Sharing the kinetic energy among the terms of the potential 10r + 10r⁴ + r⁶ in two dimensions

In the continuum in two dimensions, H = −∇² + V(r) (ħ = 1, mass ½), with V(r) = 10r + 10r⁴ + r⁶. Bound the lowest level E for |m| = 1, |m| = 2 and |m| = 4 by splitting H into three one-term problems. Errors, in brackets, are relative to the kinetic energy.

Bounds are rounded outwards (lower ones down, upper ones up), and the scaled levels ε are rounded down. Errors come from the printed numbers.

Give each term a share x of T = −∇². The lowest level of a sum is at least the sum of the lowest levels, which by scaling are 10^(2/3) x^(1/3) ε for 10r, 10^(1/3) x^(2/3) ε for 10r⁴ and x^(3/4) ε for r⁶. Each ε is the level for coefficients of unit size. It depends on λ, where the centrifugal term is (λ² − ¼)/r². Validated node counts bound ε from below. The best shares make ⟨T⟩ equal in the pieces' own ground states. Next, λ²/r² can have its own shares y, so that a piece's kinetic part is proportional to x(−d²/dr² − 1/(4r²)) + yλ²/r², and its own λ is λ√(y/x). The best y make the pieces agree on ⟨1/r²⟩ too. Moments are uncertified, as is a piece's slack, which is its energy in the true state minus its lowest level. Errors are measured from the middle of the true level's interval.

For |m| = 1, λ = 1, and the true level has 18.42656 < E < 18.42657, ⟨T⟩ ≈ 9.25 and ⟨1/r²⟩ ≈ 4.45. With ε = 2.87209, 5.39422 and 6.29849, equal shares give 9.243 + 5.587 + 2.763, or E ≥ 17.59 (9.0%), and ⟨T⟩ ≈ 9.24, 11.2 and 6.22. Shares 0.335, 0.5958 and 0.0692 give 9.2586 + 8.2287 + 0.8498, or E ≥ 18.337 (0.97%), with ⟨T⟩ ≈ 9.21, 9.21 and 9.21, and ⟨1/r²⟩ ≈ 4.90, 4.24 and 4.03. With both kinds of share:
term | x | y | own λ | ε | level | ⟨1/r²⟩ | share of slack
10r | 0.27 | 0.403 | 1.2217 | 3.09368 | 9.2810 | 4.46 | 70%
10r⁴ | 0.648 | 0.5396 | 0.91253 | 5.10617 | 8.2378 | 4.46 | 14%
r⁶ | 0.082 | 0.0574 | 0.83666 | 5.63446 | 0.8634 | 4.46 | 16%
This sums to E ≥ 18.382 (0.48%), so y removes 50% of the error. The radial function r exp(−½(r/b)²) has ⟨H⟩ ≈ 2/b² + 13.2934b + 60b⁴ + 24b⁶. At b = 0.463 that is 9.3297 + 6.1548 + 2.7572 + 0.2364, so E ≤ 18.479 (0.57%). The radial function r exp(−½(r/b)^2.2) has ⟨H⟩ ≈ 2.3805/b² + 12.26063b + 41.38b⁴ + 13.2355b⁶. At b = 0.507 that is 9.26088 + 6.21614 + 2.73415 + 0.22480, so E ≤ 18.4360 (0.10%).

For |m| = 2, λ = 2, and the true level has 27.61536 < E < 27.61537, ⟨T⟩ ≈ 14.8 and ⟨1/r²⟩ ≈ 2.37. With ε = 3.8175, 8.92808 and 10.8219, equal shares give 12.29 + 9.25 + 4.75, or E ≥ 26.2 (9.6%), and ⟨T⟩ ≈ 12.3, 18.5 and 10.7. Shares 0.253, 0.6556 and 0.0914 give 11.2069 + 14.5161 + 1.7989, or E ≥ 27.521 (0.64%), with ⟨T⟩ ≈ 14.8, 14.8 and 14.8, and ⟨1/r²⟩ ≈ 2.57, 2.32 and 2.22. With both kinds of share:
term | x | y | own λ | ε | level | ⟨1/r²⟩
10r | 0.18 | 0.295 | 2.5604 | 4.29871 | 11.2658 | 2.37
10r⁴ | 0.71 | 0.6242 | 1.8753 | 8.4649 | 14.5142 | 2.38
r⁶ | 0.11 | 0.0808 | 1.7141 | 9.45228 | 1.8054 | 2.37
This sums to E ≥ 27.585 (0.21%), so y removes 68% of the error. The radial function r² exp(−½(r/b)^2.3) has ⟨H⟩ ≈ 4.0130176/b² + 14.4727b + 65.62312b⁴ + 23.2582b⁶. At b = 0.521 that is 14.78412 + 7.54028 + 4.83513 + 0.46516, so E ≤ 27.6247 (0.063%).

For |m| = 4, λ = 4, and the true level has 47.80059 < E < 47.80060, ⟨T⟩ ≈ 27.6 and ⟨1/r²⟩ ≈ 1.33. With ε = 5.42902, 17.0776 and 21.9019, equal shares give 17.47 + 17.69 + 9.61, or E ≥ 44.7 (11%), and ⟨T⟩ ≈ 17.5, 35.4 and 21.6. Shares 0.168, 0.706 and 0.126 give 13.9046 + 29.1718 + 4.6319, or E ≥ 47.708 (0.34%), with ⟨T⟩ ≈ 27.6, 27.5 and 27.6, and ⟨1/r²⟩ ≈ 1.42, 1.32 and 1.29. With both kinds of share:
term | x | y | own λ | ε | level | ⟨1/r²⟩
10r | 0.11 | 0.187 | 5.2154 | 6.29814 | 14.0069 | 1.34
10r⁴ | 0.73 | 0.694 | 3.9001 | 16.6416 | 29.0677 | 1.33
r⁶ | 0.16 | 0.119 | 3.4496 | 18.6086 | 4.7076 | 1.33
This sums to E ≥ 47.782 (0.067%), so y removes 80% of the error. The radial function r⁴ exp(−½(r/b)^2.4) has ⟨H⟩ ≈ 7.781485/b² + 17.60045b + 121.9089b⁴ + 52.3879b⁶. At b = 0.531 that is 27.59774 + 9.34584 + 9.69200 + 1.17435, so E ≤ 47.8100 (0.034%).